How much frustration a ferromagnet on a modulated body-centred cubic lattice survives, J = (−1, −1, −0.5, J₄)

Spins 1/2 sit on an infinite body-centred cubic lattice with a periodic pattern of couplings. Its 3D cell has four sites (A1 to A3, B), and A2(0,1,−1) is A2 shifted by (0,1,−1) cells. Each cell's 16 bonds form four symmetry classes:
class 1, J₁ = −1: A1–A2, A1–A2(0,1,−1), A1–A3(0,1,0), A1–A3(−1,1,−1), A2–A3, A2–A3(−1,1,0) (making a connected net)
class 2, J₂ = −1: A1–B, A1–B(−1,1,0), A2–B(−1,0,0), A2–B(0,0,1), A3–B, A3–B(0,−1,1) (making separate nets)
class 3, J₃ = −0.5: A1–A1(1,0,0), A2–A2(1,0,0), A3–A3(1,0,0) (making chains)
class 4, J₄ > 0: B–B(1,0,0) (making chains)
H = Σ J Sᵢ·Sⱼ counts each bond once, with ħ = 1. Bound J₄*, the largest J₄ at which the fully polarized state is a ground state.

Bounds are rounded outwards (lower ones down, upper ones up), and a tiny safety margin can shift even round values. Gaps come from the printed bounds.

Let p₁, p₂, p₃, p₄ average the singlet projector Π = 1/4 − S·S by class. A cell's energy exceeds the polarized state's by 6p₁ + 6p₂ + 1.5 p₃ − J₄p₄. Three spins obey aΠ₁₂ + bΠ₂₃ ≥ Π₁₃/(1/a + 1/b) for a, b > 0, like conductances in series. The path B–A3(0,1,−1)–A2(1,0,−1)–B(1,0,0) spans a class-4 bond. Sharing each ferromagnetic coupling among that path's symmetry copies gives 6 to its one class-1 bond and 3 to each of its two class-2 bonds. So J₄* ≥ 1/(1/6 + 2 × 1/3) = 6/5.

To test a magnon, tilt the spins by small angles proportional to u = 1, −1, 1, 6 on A1, A2, A3, B, changing sign with each step along the first, second or third axis. A bond's Π is then proportional to (Δu)², and by class Σ(Δu)² is 6 × 2² = 24, 6 × 5² = 150, 3 × 2² = 12 and 144. So J₄* ≤ (24 + 150 + 0.5 × 12)/144 = 5/4 = 1.25.

A search for compact bound states of two, three or four magnons found none that beats one magnon.

Spread the coefficients of 6p₁ + 6p₂ + 1.5 p₃ − J₄p₄ over a cluster to make an operator W, perhaps with added terms whose weights cancel over equivalent places. If W ≥ 0, then summing its symmetry copies shows that no state lies below the polarized one, so J₄* ≥ J₄. Here is one of 12 clusters tried with tuned weights, the best trade-off of bound and simplicity in its size range:
I, a square with two of its 20 neighbours: A1, A2, B(−1,0,0), B, A1(−1,0,0), A2(1,0,0)
The table has the best J₄ at which a search by Newton's method certified each, to 0.001, with the number of free weights in brackets.
cluster | sites | equal weights | tuned weights | added pair terms | added four-site terms | gap relative to 1.250 | seconds
I | 6 | 0.964 | 1.249 (1) | none free | none free | 0.080% | 0.1

At J₄ = 1.24, number the sites of I from 1 to 6 and share out these weights evenly:
Π, class 1, total 6: 6 over 1–2
Π, class 2, total 6: 5.4 over 1–4, 2–3; 0.6 over 3–5, 4–6
Π, class 3, total 1.5: 1.5 over 1–5, 2–6
Π, class 4, total −1.24: −1.24 over 3–4
Interval Cholesky factorization proves W ≥ 0.0094 outside the polarized multiplet, where it vanishes, so J₄* ≥ 1.24. The table's 1.249 comes from a separate certificate at that J₄, with the weights tuned to seven decimals.

The best lower bound is the table's entry for I with tuned weights, whose certificate isn't printed. So 1.249 ≤ J₄* ≤ 1.250. The two sides are only 0.001 apart.